Ground-state bootstrap of a loop of three Josephson junctions

Superconducting islands 1 and 2 and the ground, 0, are joined by the junctions 1–0, 1–2 (flux phase π/2) and 2–0. A junction of the default area, 1, has capacitance C and Josephson energy 2, in units of e²/2C. A further capacitance C joins 1–0. H = 4nᵀc⁻¹n + V, where c is the capacitance matrix in units of C, nⱼ = −i ∂/∂φⱼ counts Cooper pairs, with no cut-off, and
  V = −2 cos φ₁ − 2 cos φ₂ + 2 sin(φ₁ − φ₂).
Bound the ground energy E₀ on both sides.

Bounds, including derived ones, are rounded outwards (lower ones down, upper ones up). Gaps and growth factors come from the printed numbers.

Here c = [3, −1; −1, 2], so the charging energy is 1.6n₁² + 1.6n₁n₂ + 2.4n₂². For an angle θ, write i[H, θ] = 2κm with [θ, m] = i, and V′ = i[m, V]. The stationarity of m sin tθ is the recursion 2κt⟨m cos tθ m⟩ = ⟨V′ sin tθ⟩ − ½κt³⟨cos tθ⟩. For instance, at t = 1:
  θ = φ₁: κ = 1.6, m = n₁ + 0.5n₂, V′ = 2 sin φ₁ + sin φ₂ + cos(φ₁ − φ₂)
    ⟨m cos θ m⟩ = (10 − 8⟨cos φ₁⟩ + 5⟨sin φ₂⟩ − 10⟨cos 2φ₁⟩ − 5⟨cos(φ₁ + φ₂)⟩ + 5⟨cos(φ₁ − φ₂)⟩ + 5⟨sin(2φ₁ − φ₂)⟩)/32
  θ = φ₁ − φ₂: κ = 2.4, m = (n₁ − 2n₂)/3, V′ = (2 sin φ₁ − 4 sin φ₂ + 6 cos(φ₁ − φ₂))/3
    ⟨m cos θ m⟩ = (10⟨cos φ₁⟩ + 5⟨cos φ₂⟩ − 18⟨cos(φ₁ − φ₂)⟩ − 5⟨cos(2φ₁ − φ₂)⟩ − 10⟨cos(φ₁ − 2φ₂)⟩ + 15⟨sin(2φ₁ − 2φ₂)⟩)/72
  θ = φ₂: κ = 2.4, m = (n₁ + 3n₂)/3, V′ = (2 sin φ₁ + 6 sin φ₂ − 4 cos(φ₁ − φ₂))/3
    ⟨m cos θ m⟩ = (15 − 10⟨sin φ₁⟩ − 18⟨cos φ₂⟩ − 5⟨cos(φ₁ + φ₂)⟩ + 5⟨cos(φ₁ − φ₂)⟩ − 15⟨cos 2φ₂⟩ + 10⟨sin(φ₁ − 2φ₂)⟩)/72

For a real periodic F, H is the local energy ε = (H exp F)/exp F plus a positive form in the operators ∂ⱼ − ∂ⱼF. Take
  F = 0.5 cos φ₁ + 0.4 cos φ₂ − 0.4 sin(φ₁ − φ₂)
  ∂₁F = −0.5 sin φ₁ − 0.4 cos(φ₁ − φ₂)
  ∂₂F = −0.4 sin φ₂ + 0.4 cos(φ₁ − φ₂)
  ε = −0.584 − 1.2 cos φ₁ + 0.256 sin φ₁ − 1.04 cos φ₂ − 0.16 sin φ₂ + 0.2 cos 2φ₁ + 0.16 cos(φ₁ + φ₂) − 0.16 cos(φ₁ − φ₂) + 1.04 sin(φ₁ − φ₂) + 0.192 cos 2φ₂ − 0.16 sin(2φ₁ − φ₂) − 0.256 sin(φ₁ − 2φ₂) − 0.192 cos(2φ₁ − 2φ₂)
A sum of squares proves ε ≥ −2.87, so E₀ ≥ −2.87. With more harmonics,
  F = 0.72 cos φ₁ − 0.02 sin φ₁ + 0.46 cos φ₂ − 0.05 cos 2φ₁ − 0.46 sin(φ₁ − φ₂)
  ε = −0.93088 − 0.7328 cos φ₁ + 0.30976 sin φ₁ − 0.90336 cos φ₂ − 0.26496 sin φ₂ + 0.0944 cos 2φ₁ − 0.02304 sin 2φ₁ + 0.26496 cos(φ₁ + φ₂) + 0.02944 sin(φ₁ + φ₂) − 0.26496 cos(φ₁ − φ₂) + 0.90336 sin(φ₁ − φ₂) + 0.25392 cos 2φ₂ − 0.1152 cos 3φ₁ + 0.0032 sin 3φ₁ − 0.0368 cos(2φ₁ + φ₂) + 0.02944 cos(2φ₁ − φ₂) − 0.26496 sin(2φ₁ − φ₂) − 0.33856 sin(φ₁ − 2φ₂) + 0.008 cos 4φ₁ + 0.0368 sin(3φ₁ − φ₂) − 0.25392 cos(2φ₁ − 2φ₂)
Now ε ≥ −2.65, so E₀ ≥ −2.65.

At level L, an operator O combines products of up to L of V's exponentials, and of up to L − 1 with one nⱼ. Every state has ⟨O†O⟩ ≥ 0, and the ground state is stationary and has ⟨O†[H, O]⟩ ≥ 0 too. The least and greatest ⟨H⟩ that they allow bound E₀, by exactly checked semidefinite duals. The gap is from the lower bound to the best trial energy, relative to the energy gained from V, −E₀ ≈ 2.22.

L | operators | lower, from ⟨O†O⟩ alone | lower | upper | gap | seconds
1 | 9 | −2.59 | −2.49 | none | 0.12 | 0.06
2 | 33 | −2.249 | −2.2225 | −1.18 | 0.0023 | 1

Trial states give E₀ ≤ −1.94 (a product state) and E₀ ≤ −2.2175 (all |nⱼ| ≤ 15). With constraints left out at level 2:

restriction | lower | distance from the best trial energy grows by
no exponential multiplies an nⱼ | −2.289 | ×14
only multiples of one term's angle | −2.2271 | ×1.9
⟨O†[H, O]⟩ ≥ 0 only at level 1, stationarity kept | −2.246 | ×5.7
no new operator uses φ₁ | −2.255 | ×7.5
no new operator uses φ₂ | −2.247 | ×5.9

The constraints bound other means too. The last two columns are uncertified.

mean of | certified at level 2, with ⟨H⟩ ≤ the trial energy | an optimum of ⟨O†O⟩ ≥ 0 at level 1 | product state
cos φ₁ | [0.620, 0.639] | 0.63 | 0.66
sin(φ₁ − φ₂) | [−0.569, −0.545] | −0.57 | −0.37
cos φ₂ | [0.545, 0.569] | 0.57 | 0.58
n₁² | [0.430, 0.465] | 0.34 | 0.39
n₁n₂ | [−0.185, −0.163] | −0.13 | 0 within 10⁻⁴
cos(φ₁ − φ₂) | [0.313, 0.331] | 0.33 | 0.30
n₂² | [0.329, 0.366] | 0.26 | 0.28

With a flux phase of 0 on junction 1–2 instead, level 2 and a trial state put E₀ in [−2.7562, −2.7484], lower by at least 0.525. With a flux phase of π on junction 1–2 instead, level 2 and a trial state put E₀ in [−1.2671, −1.2658], higher by at least 0.950. Second-order perturbation theory gives −2.917, which is provably too low. The harmonic approximation min V + ½Σω, with min V ≈ −5.196 and ω ≈ 2.88, 3.72, gives −1.896, which is provably too high.